NH⁶⁺ at a bond length of 0.3: a two-sided bound from Temple's inequality, with a James–Coolidge function

Electrons 1 and 2 move around two fixed nuclei on the z axis: A, of charge 7, at z = −0.15, and B, of charge 1, at z = 0.15. Electron 1's distances from them are a₁ and b₁, electron 2's are a₂ and b₂, u is the distance between the electrons, and ∇ acts on the coordinates of both. E is the ground-state energy. In atomic units, without the constant Coulomb energy between A and B,
  H = −∇²/2 + V, with V = −7/a₁ − 7/a₂ − 1/b₁ − 1/b₂ + 1/u.
The task is to bound E from both sides, without a basis set. Proved bounds are rounded outwards at each step, starting from unrounded values, and the window comes from the printed bounds.

Use the prolate spheroidal coordinates λ₁ = (a₁ + b₁)/0.3 and μ₁ = (a₁ − b₁)/0.3, let p₁ = λ₁² − μ₁², and likewise for electron 2, so that V = 1/u − 160λ₁/(3p₁) − 160λ₂/(3p₂) + 40μ₁/p₁ + 40μ₂/p₂. The ground state is unique and positive, so it is a function of λ₁, μ₁, λ₂, μ₂ and u that is symmetric in 1 and 2. With Δ = ∇²,
  |∇λ₁|² = 400(λ₁² − 1)/(9p₁), |∇μ₁|² = 400(1 − μ₁²)/(9p₁), |∇u|² = 2, Δλ₁ = 800λ₁/(9p₁), Δμ₁ = −800μ₁/(9p₁), Δu = 4/u,
  ∇λ₁·∇u = (λ₁(p₁ − λ₂² − μ₂² + 400u²/9) + 2λ₂μ₁μ₂)/(2up₁),
  ∇μ₁·∇u = −(μ₁(−p₁ − λ₂² − μ₂² + 400u²/9) + 2λ₁λ₂μ₂)/(2up₁),
and likewise with 1 and 2 exchanged. The other products of gradients are 0.

Let E₁ be the next level among states of this form. On these states (H − E)(H − E₁) ≥ 0, as no level lies between. For a trial state with mean ⟨H⟩ < E₁ and variance σ² = ⟨H²⟩ − ⟨H⟩², that gives
  ⟨H⟩ − σ²/(E₁ − ⟨H⟩) ≤ E ≤ ⟨H⟩ (Temple's inequality).
E₁ may be replaced by a proved lower bound that is still above ⟨H⟩, but not by a variational estimate, which is too high. So first bound E₁ from below.

Leaving out the repulsion can only lower each level, and leaves sums of two orbital energies. The two orbitals have opposite angular momenta about the axis, and a larger angular momentum costs more. The lowest such state of this form is 1σ², and every other is at least as high as 1σ2σ or 1π².

To bound the orbital energies from below, let T = (k² − ∇²)/2 for one electron, and let −U be its attraction to the nuclei. By the Birman–Schwinger principle, it has as many levels below −k²/2 as kT⁻¹U has eigenvalues above k. For one nucleus of charge Z, that operator's eigenvalues are Z/n, and its eigenfunctions are the Sturmians of shell n, which are hydrogen-like orbitals that all have the exponent k. Keep the shells n ≤ N on each nucleus, and raise its other eigenvalues to Z/(N + 1). The result is the constant 8/(N + 1) plus an operator of finite rank, whose eigenvalues come from the Sturmians' overlaps, such as (1 + kR) exp(−kR) for two 1s Sturmians a distance R apart. Solving for k, separately for each parity in x and y, gives these lower bounds:
  orbital | N = 1 | N = 2 | N = 3
  1σ | −28.63 | −28.06 | −27.90
  2σ | −9.18 | −8.55 | −8.47
  1π | −8.01 | −7.80 | −7.77
Those for N = 3 were verified in interval arithmetic. They give −36.37 for 1σ2σ and −15.54 for 1π², which proves E₁ ≥ −36.37.

Now take ψ = P exp(−S), with P a polynomial and S = α(λ₁ + λ₂) + β(μ₁ + μ₂). Then
  Hψ = (WP + ∇S·∇P − ΔP/2) exp(−S), with W = V + ΔS/2 − |∇S|²/2.
If every term of P has a factor 1 + u/2 or u², the pole 1/u cancels. The variance is the mean square of Hψ/ψ − ⟨H⟩, the deviation of the local energy. The tables of regions show where that is large, but do not steer the search. Each round screens the unused terms in a fixed list of 46, with rough integrals and exponents. It shortlists the three that look best and, at random, up to three that look poorer, optimizes these more accurately, and keeps whichever gives the least σ². From round 4 on, it also keeps the runner-up, not counting near-ties, if that cuts σ² by a further 12% or so. For each state that is kept, P is optimized again after S is rounded. These rounds are only computed, and the last state is then treated rigorously.

Start with S = 1.09(λ₁ + λ₂) + μ₁ + μ₂ and P = 1 + u/2.
Then ⟨H⟩ ≈ −51.16 and σ² ≈ 4.6. Temple's correction is about 4.6/15 ≈ 0.31.

Round 1. Of five regions, which may overlap, these have the largest shares of the variance:
  region | probability | share of σ² | mean deviation there
  u < 0.2 | 23% | 26% | −0.6
  an electron within 0.05 of a nucleus | 7% | 30% | −1.0
  μ₁μ₂ > 0.4 | 31% | 26% | −0.1
With the parameters that minimize σ² for each shortlisted term:
  term | its coefficient | ⟨H⟩ | σ²
  (1 + u/2)(μ₁² + μ₂²) | 0.048 | −51.19 | 2.39
  (1 + u/2)(λ₁μ₂² + λ₂μ₁²) | 0.018 | −51.19 | 2.75
  (1 + u/2)(λ₁μ₁² + λ₂μ₂²) | 0.031 | −51.18 | 3.12
  (1 + u/2)(λ₁ + λ₂) | no gain (meaning under about 1%)
  λ₁λ₂(1 + u/2) | no gain
  u²(μ₁²μ₂ + μ₁μ₂²) | no gain
Keep (1 + u/2)(μ₁² + μ₂²). Rounded, S = 1.09(λ₁ + λ₂) + 0.93(μ₁ + μ₂) and P = (1 + u/2)(1 + 0.05(μ₁² + μ₂²)).
Then ⟨H⟩ ≈ −51.19 and σ² ≈ 2.4. Temple's correction is about 2.4/15 ≈ 0.16.

Round 2. Of five regions, which may overlap, these have the largest shares of the variance:
  region | probability | share of σ² | mean deviation there
  u < 0.2 | 22% | 36% | −1.1
  an electron within 0.05 of a nucleus | 6% | 12% | −0.1
  μ₁μ₂ > 0.4 | 30% | 33% | −0.5
With the parameters that minimize σ² for each shortlisted term:
  term | its coefficient | ⟨H⟩ | σ²
  u²(λ₁ + λ₂) | −0.052 | −51.193 | 1.62
  u² | −0.37 | −51.199 | 0.951
  u²(λ₁μ₁μ₂ + λ₂μ₁μ₂) | no gain
  u²(μ₁ + μ₂) | 0.20 | −51.194 | 1.60
Keep u². Rounded, S = 1.074(λ₁ + λ₂) + 0.927(μ₁ + μ₂) and P = (1 + u/2)(1 + 0.054(μ₁² + μ₂²)) − 0.4u².
Then ⟨H⟩ ≈ −51.197 and σ² ≈ 0.96. Temple's correction is about 0.96/15 ≈ 0.064.

Round 3. Of five regions, which may overlap, these have the largest shares of the variance:
  region | probability | share of σ² | mean deviation there
  u < 0.2 | 23% | 28% | −0.1
  an electron within 0.05 of a nucleus | 7% | 17% | −0.4
  μ₁μ₂ > 0.4 | 31% | 27% | 0.2
With the parameters that minimize σ² for each shortlisted term:
  term | its coefficient | ⟨H⟩ | σ²
  (1 + u/2)(λ₁μ₂ + λ₂μ₁) | −0.0045 | −51.200 | 0.925
  u³ | 0.35 | −51.202 | 0.747
  u³(μ₁ + μ₂) | no gain
  u³(μ₁² + μ₂²) | no gain
  (1 + u/2)(λ₁³ + λ₂³) | 0.00097 | −51.203 | 0.799
  u²(λ₁ + λ₂) | 0.048 | −51.203 | 0.807
Keep u³. Rounded, S = 1.073(λ₁ + λ₂) + 0.926(μ₁ + μ₂) and P = (1 + u/2)(1 + 0.054(μ₁² + μ₂²)) − 0.6u² + 0.3u³.
Then ⟨H⟩ ≈ −51.200 and σ² ≈ 0.77. Temple's correction is about 0.77/15 ≈ 0.051.

Round 4. Of five regions, which may overlap, these have the largest shares of the variance:
  region | probability | share of σ² | mean deviation there
  u < 0.2 | 23% | 29% | 0.3
  an electron within 0.05 of a nucleus | 7% | 20% | −0.4
  μ₁μ₂ > 0.4 | 31% | 30% | 0.2
With the parameters that minimize σ² for each shortlisted term:
  term | its coefficient | ⟨H⟩ | σ²
  (1 + u/2)(λ₁μ₁² + λ₂μ₂²) | −0.014 | −51.204 | 0.660
  (1 + u/2)(λ₁μ₂² + λ₂μ₁²) | no gain
  (1 + u/2)(μ₁³ + μ₂³) | 0.011 | −51.202 | 0.622
  u²(λ₁μ₂ + λ₂μ₁) | no gain
  (1 + u/2)(λ₁μ₁ + λ₂μ₂) | 0.012 | −51.205 | 0.667
The table's best two together give σ² ≈ 0.528.
Keep (1 + u/2)(μ₁³ + μ₂³) and (1 + u/2)(λ₁μ₁² + λ₂μ₂²). Rounded, S = 1.066(λ₁ + λ₂) + 0.932(μ₁ + μ₂) and P = (1 + u/2)(1 + 0.076(μ₁² + μ₂²) + 0.01(μ₁³ + μ₂³) − 0.013(λ₁μ₁² + λ₂μ₂²)) − 0.6u² + 0.34u³.
Then ⟨H⟩ ≈ −51.204 and σ² ≈ 0.53. Temple's correction is about 0.53/15 ≈ 0.035.

Round 5. Of five regions, which may overlap, these have the largest shares of the variance:
  region | probability | share of σ² | mean deviation there
  u < 0.2 | 23% | 34% | 0.2
  an electron within 0.05 of a nucleus | 7% | 17% | −0.1
  μ₁μ₂ > 0.4 | 30% | 40% | 0.2
With the parameters that minimize σ² for each shortlisted term:
  term | its coefficient | ⟨H⟩ | σ²
  (1 + u/2)(λ₁³ + λ₂³) | 0.00061 | −51.206 | 0.474
  u²(λ₁ + λ₂) | no gain
  (1 + u/2)(λ₁² + λ₂²) | 0.0048 | −51.206 | 0.462
  u²(λ₁μ₁ + λ₂μ₂) | no gain
One more, within 2% of the best, is left out of the table.
Keep (1 + u/2)(λ₁² + λ₂²). Rounded, S = 1.08(λ₁ + λ₂) + 0.93(μ₁ + μ₂) and P = (1 + u/2)(1 + 0.08(μ₁² + μ₂²) + 0.011(μ₁³ + μ₂³) − 0.013(λ₁μ₁² + λ₂μ₂²) + 0.005(λ₁² + λ₂²)) − 0.6u² + 0.3u³.
Then ⟨H⟩ ≈ −51.207 and σ² ≈ 0.48. Temple's correction is about 0.48/15 ≈ 0.032.

Round 6. With the parameters that minimize σ² for each shortlisted term:
  term | its coefficient | ⟨H⟩ | σ²
  u²(λ₁μ₁² + λ₂μ₂²) | no gain
  u²(λ₁λ₂μ₁ + λ₁λ₂μ₂) | 0.0030 | −51.207 | 0.456
  (1 + u/2)(λ₁μ₁ + λ₂μ₂) | 0.018 | −51.209 | 0.379
  (1 + u/2)(λ₁²μ₁ + λ₂²μ₂) | 0.0039 | −51.208 | 0.418
  μ₁μ₂u² | −0.049 | −51.207 | 0.450
  (1 + u/2)(λ₁²λ₂ + λ₁λ₂²) | −0.00074 | −51.207 | 0.410
The table's best two together give σ² ≈ 0.331.
Keep (1 + u/2)(λ₁μ₁ + λ₂μ₂) and (1 + u/2)(λ₁²λ₂ + λ₁λ₂²). Rounded, S = 1.07(λ₁ + λ₂) + 0.95(μ₁ + μ₂) and P = (1 + u/2)(1 + 0.068(μ₁² + μ₂²) + 0.015(μ₁³ + μ₂³) − 0.0008(λ₁μ₁² + λ₂μ₂²) + 0.006(λ₁² + λ₂²) + 0.02(λ₁μ₁ + λ₂μ₂) − 0.0007(λ₁²λ₂ + λ₁λ₂²)) − 0.62u² + 0.3u³.
Then ⟨H⟩ ≈ −51.209 and σ² ≈ 0.34. Temple's correction is about 0.34/15 ≈ 0.023.

Round 7. Of five regions, which may overlap, these have the largest shares of the variance:
  region | probability | share of σ² | mean deviation there
  u < 0.2 | 23% | 46% | 0.1
  an electron within 0.05 of a nucleus | 7% | 26% | within ±0.05
  μ₁μ₂ > 0.4 | 30% | 47% | 0.2
With the parameters that minimize σ² for each shortlisted term:
  term | its coefficient | ⟨H⟩ | σ²
  u⁴ | −0.29 | −51.210 | 0.305
  (1 + u/2)(λ₁λ₂μ₁ + λ₁λ₂μ₂) | −0.0035 | −51.210 | 0.293
  u³(μ₁² + μ₂²) | −0.027 | −51.209 | 0.324
  (1 + u/2)(λ₁μ₂² + λ₂μ₁²) | no gain
  (1 + u/2)(λ₁μ₂ + λ₂μ₁) | −0.0041 | −51.210 | 0.310
  (1 + u/2)(λ₁μ₁μ₂ + λ₂μ₁μ₂) | no gain
Keep (1 + u/2)(λ₁λ₂μ₁ + λ₁λ₂μ₂). Rounded, S = 1.073(λ₁ + λ₂) + 0.946(μ₁ + μ₂) and P = (1 + u/2)(1 + 0.07(μ₁² + μ₂²) + 0.014(μ₁³ + μ₂³) − 0.002(λ₁μ₁² + λ₂μ₂²) + 0.007(λ₁² + λ₂²) + 0.025(λ₁μ₁ + λ₂μ₂) − 0.001(λ₁²λ₂ + λ₁λ₂²) − 0.0036(λ₁λ₂μ₁ + λ₁λ₂μ₂)) − 0.6u² + 0.3u³.
Then ⟨H⟩ ≈ −51.210 and σ² ≈ 0.30. Temple's correction is about 0.30/15 ≈ 0.020.

Round 8. With the parameters that minimize σ² for each shortlisted term:
  term | its coefficient | ⟨H⟩ | σ²
  u²(μ₁² + μ₂²) | −0.040 | −51.210 | 0.263
  u²(λ₁μ₂² + λ₂μ₁²) | −0.0091 | −51.210 | 0.270
  (1 + u/2)(λ₁²μ₂ + λ₂²μ₁) | no gain
One more, within 2% of the best, is left out of the table.
Keep u²(μ₁² + μ₂²). Rounded, S = 1.073(λ₁ + λ₂) + 0.946(μ₁ + μ₂) and P = (1 + u/2)(1 + 0.07(μ₁² + μ₂²) + 0.015(μ₁³ + μ₂³) − 0.0008(λ₁μ₁² + λ₂μ₂²) + 0.007(λ₁² + λ₂²) + 0.027(λ₁μ₁ + λ₂μ₂) − 0.0013(λ₁²λ₂ + λ₁λ₂²) − 0.005(λ₁λ₂μ₁ + λ₁λ₂μ₂)) − 0.6u² + 0.34u³ − 0.04u²(μ₁² + μ₂²).
Then ⟨H⟩ ≈ −51.210 and σ² ≈ 0.27. Temple's correction is about 0.27/15 ≈ 0.018.

Round 9. Of five regions, which may overlap, these have the largest shares of the variance:
  region | probability | share of σ² | mean deviation there
  u < 0.2 | 23% | 47% | 0.1
  an electron within 0.05 of a nucleus | 6% | 25% | −0.2
  μ₁μ₂ > 0.4 | 30% | 48% | 0.1
With the parameters that minimize σ² for each shortlisted term:
  term | its coefficient | ⟨H⟩ | σ²
  u²(λ₁² + λ₂²) | −0.0036 | −51.210 | 0.258
  λ₁λ₂u² | 0.0097 | −51.210 | 0.251
  u⁴ | −0.25 | −51.210 | 0.245
Two more, within 2% of the best, are left out of the table.
The table's best two together give σ² ≈ 0.213.
Keep u⁴ and λ₁λ₂u². Rounded, S = 1.07(λ₁ + λ₂) + 0.94(μ₁ + μ₂) and P = (1 + u/2)(1 + 0.074(μ₁² + μ₂²) + 0.014(μ₁³ + μ₂³) − 0.003(λ₁μ₁² + λ₂μ₂²) + 0.007(λ₁² + λ₂²) + 0.024(λ₁μ₁ + λ₂μ₂) − 0.002(λ₁²λ₂ + λ₁λ₂²) − 0.005(λ₁λ₂μ₁ + λ₁λ₂μ₂)) − 0.75u² + 0.7u³ − 0.04u²(μ₁² + μ₂²) − 0.4u⁴ + 0.02λ₁λ₂u².
Then ⟨H⟩ ≈ −51.210 and σ² ≈ 0.22. Temple's correction is about 0.22/15 ≈ 0.015.

Round 10. With the parameters that minimize σ² for each shortlisted term:
  term | its coefficient | ⟨H⟩ | σ²
  u³(μ₁ + μ₂) | no gain
  μ₁μ₂(1 + u/2) | −0.0094 | −51.210 | 0.196
Two more, within 2% of the best, are left out of the table.
Keep μ₁μ₂(1 + u/2). Rounded, S = 1.07(λ₁ + λ₂) + 0.95(μ₁ + μ₂) and P = (1 + u/2)(1 + 0.072(μ₁² + μ₂²) + 0.015(μ₁³ + μ₂³) − 0.0004(λ₁μ₁² + λ₂μ₂²) + 0.008(λ₁² + λ₂²) + 0.028(λ₁μ₁ + λ₂μ₂) − 0.002(λ₁²λ₂ + λ₁λ₂²) − 0.0046(λ₁λ₂μ₁ + λ₁λ₂μ₂) − 0.01μ₁μ₂) − 0.76u² + 0.7u³ − 0.05u²(μ₁² + μ₂²) − 0.4u⁴ + 0.019λ₁λ₂u².
Then ⟨H⟩ ≈ −51.210 and σ² ≈ 0.20. Temple's correction is about 0.20/15 ≈ 0.013.
One more round still finds a gain, but only 10 rounds were planned, so stop here.

For the last state kept, Neumann's expansion of 1/u reduces the integrals to one dimension, where they were enclosed in interval arithmetic. One term of (Hψ)² has a factor 1/u², which that expansion can't treat. It is the square of a vector's component along the line between the electrons, and where they are close it was bounded by the whole vector's square, which adds a little to the variance. The result is ⟨H⟩ ≈ −51.21011 and σ² ≤ 0.204. Temple's correction is at most 0.204/14.8 ≤ 0.0138, which proves −51.2240 ≤ E ≤ −51.2101, a window of 0.014.